Moment hierarchy for the spin-2 Heisenberg model on the star lattice with the short diagonals of its dodecagons, J = (1, 1, 1)

Spins 2 sit on the infinite star lattice with the short diagonals of its dodecagons. Its 2D cell has six sites (A1 to A6), and A6(0,−1) is A6 shifted by (0,−1) cells. Each cell's 21 bonds form three symmetry classes:
class 1, J₁ = 1: A1–A2, A1–A4, A2–A4, A3–A5, A3–A6, A5–A6 (making triangles)
class 2, J₂ = 1: A1–A6(0,−1), A2–A5(−1,0), A3–A4 (making dimers)
class 3, J₃ = 1: A1–A3, A1–A3(0,−1), A1–A5(−1,0), A1–A5(0,−1), A2–A3, A2–A3(−1,0), A2–A6(−1,0), A2–A6(0,−1), A4–A5, A4–A5(−1,0), A4–A6, A4–A6(0,−1) (short diagonals, making a connected net)
H = Σ J Sᵢ·Sⱼ counts each bond once, with ħ = 1. Bound the ground-state energy per site, e.

Bounds and proved ranges are rounded outwards (lower ends down, upper ends up), and a tiny safety margin can shift even round values. Gaps and percentages come from the printed numbers.

Let c₁, c₂, c₃ be the means of ⟨S·S⟩ over each class. Then e = c₁ + 0.5 c₂ + 2c₃. Adding angular momenta shows 4c₃ ≥ −18 on a four-arm star (A1, A3, A3(0,−1), A5(−1,0), A5(0,−1)), c₂ + 4c₃ ≥ −22 on a five-arm star (A1, A3, A3(0,−1), A5(−1,0), A5(0,−1), A6(0,−1)) and 3c₁ + c₂ + 2c₃ ≥ −12 on a tetrahedron (A1, A2, A3, A4). Multiplying by 1/6, 1/6 and 1/3 and summing gives e ≥ −10.6667.

Any state bounds e from above. These repeat a unit along the given cell vectors, perhaps with commuting or disjoint gates on top, so that interval arithmetic can evaluate them on the infinite lattice.
optimized unit | repeated by | e ≤
24 unentangled spins | (2,−4) (1,0) | −6.1364
24 spins with 84 commuting gates exp(−iθSᶻSᶻ), one a bond, in local axes | (2,−4) (1,0) | −6.6826
four 6-site clusters | (2,−4) (1,0) | −6.5287
four 6-site clusters joined by twelve 2-site gates | (2,−4) (1,0) | −6.6706

The matrix ⟨P†Q⟩ over any list of operators is positive semidefinite in every state. A ground state averaged over symmetries keeps its energy, so entries can be equated under translations and 12 point operations, and many vanish or coincide by spin symmetries and time reversal. Optimizing over the remaining entries, or moments, is a semidefinite program, whose dual certificate is verified in interval arithmetic. The list is centred on A1, with 1 included, and reach is the sum of an operator's sites' distances from the centre, in bonds. For example, with A1, A2, A6(0,−1) as sites 0 to 2, the matrix's real part, summed over components, includes
P \ Q | S₀ | S₁ | S₂ | iS₀×S₁ | iS₀×S₂
S₀ | 6 | c₁ | c₂ | −c₁ | −c₂
S₁ | c₁ | 6 | c₃ | c₁ | 0
S₂ | c₂ | c₃ | 6 | 0 | c₂
iS₀×S₁ | −c₁ | c₁ | 0 | 36 − c₁ − ⟨(S₀·S₁)²⟩ | 6c₃ − Re⟨(S₀·S₁)(S₀·S₂)⟩
iS₀×S₂ | −c₂ | 0 | c₂ | 6c₃ − Re⟨(S₀·S₁)(S₀·S₂)⟩ | 36 − c₂ − ⟨(S₀·S₂)²⟩

rung | operators added (how many) | moments | e ≥ | relative gap to −6.6826 | uncertified c₁, c₂, c₃ | seconds
1 | Sᵢ to reach 1 (8) | 8 | −9.3751 | 40% | 2.62, −4.12, −4.97 | <0.1
2 | Sᵢ to reach 2 (22) | 28 | −9.3751 | 40% | 2.62, −4.12, −4.97 | <0.1
3 | Sᵢ·Sⱼ on bonds to reach 4 (55) | 219 | −9.3751 | 40% | 2.62, −4.12, −4.97 | <0.1
4 | Sᵢ×Sⱼ on bonds to reach 3 (39) | 425 | −7.3334 | 9.7% | 1.22, −2.70, −3.60 | 0.2
5 | rank-2 SᵢSⱼ on bonds to reach 3 (39) | 425 | −7.3334 | 9.7% | 1.22, −2.70, −3.60 | 0.2
6 | products of spins two steps apart to reach 2 (75) | 1100 | −7.2563 | 8.6% | 1.21, −2.67, −3.57 | 1
7 | three-spin products to reach 2 (84) | 1364 | −7.2019 | 7.8% | 1.38, −2.81, −3.59 | 2
8 | Sᵢ to reach 5 (124); products of spins two steps apart to reach 3 (171) | 4265 | −7.1653 | 7.2% | 1.45, −2.86, −3.60 | 28
Rank 2 is the symmetric traceless part of the tensor product, and pairs two steps apart get all three products. Three-spin products live on connected triples, as Sᵢ(Sⱼ·Sₖ) and Sᵢ·(Sⱼ×Sₖ). The levels of a three-arm star require c₂ + 2c₃ ≥ −14, but rungs 1, 2 and 3 have −14.06, −14.06 and −14.06. Rung 4 has −9.90.

Starting from rung 7's −7.2019, each group of operators is either dropped or extended by one shell, and the extensions' gains were used to choose rung 8:
operators | e ≥ if dropped | next reach (how many) | moments | e ≥ if extended
Sᵢ | −7.3437 | 3 (48) | 1743 | −7.1918
Sᵢ·Sⱼ on bonds | −7.2417 | 5 (99) | 1751 | −7.1995
Sᵢ×Sⱼ on bonds | −7.3281 | 4 (55) | 1667 | −7.2003
rank-2 SᵢSⱼ on bonds | −7.2019 | 4 (55) | 1667 | −7.2019
products of spins two steps apart | −7.2518 | 3 (171) | 2118 | −7.1849
three-spin products | −7.2563 | not run | – | –
Dropping Sᵢ costs most, 0.1418 or 27% of that rung's gap. Of the extensions that were run, that of products of spins two steps apart gains most, 0.017 or 3.3% of that rung's gap.

Rung 8 raises the −10.6667 worked out above to −7.1653, with a separate certificate that isn't printed. So −7.1653 ≤ e ≤ −6.6826, which is 0.5462 to 1.0289 below the unentangled state's −6.1364. Minimizing and maximizing a mean under rung 7 and e ≤ −6.6826 bounds it too.
symmetry-averaged mean | rung 8, uncertified | best trial state | proved range
c₁ | 1.454 | 0.975 | −1.019 to 3.976
c₂ | −2.857 | −2.816 | −4.951 to 0.239
c₃ | −3.595 | −3.125 | −4.347 to −2.481
S·S on A1–A5 (2 steps) | −1.221 | not run | −4.194 to 2.286
S·S on A1–A4(0,−1) (2 steps) | 3.641 | not run | ≥ 1.763
S·S on A1–A1(1,0) (3 steps) | 2.169 | not run | ≥ −1.949
S·S on A1–A3(1,−1) (3 steps) | −3.337 | not run | not run
S·S on A1–A6(−1,1) (4 steps) | 1.496 | not run | not run

At other values of the spin S, rung 7 and a state with commuting gates, its repeating unit and angles chosen afresh for each row, give these bounds, beside the rung's uncertified means, all divided by S²:
S | e/S² ≥ | e/S² ≤ | relative gap | c₁ | c₂ | c₃ | S·S on A1–A5
1/2 | −2.5653 | −2.1028 | 22% | 0.11 | −0.71 | −1.16 | 0.09
1 | −2.0565 | −1.8111 | 14% | 0.24 | −0.70 | −0.98 | −0.10
3/2 | −1.8846 | −1.7170 | 9.8% | 0.31 | −0.70 | −0.92 | −0.20
5/2 | −1.7509 | −1.6430 | 6.6% | 0.37 | −0.70 | −0.88 | −0.29
3 | −1.7183 | −1.6246 | 5.8% | 0.38 | −0.70 | −0.87 | −0.32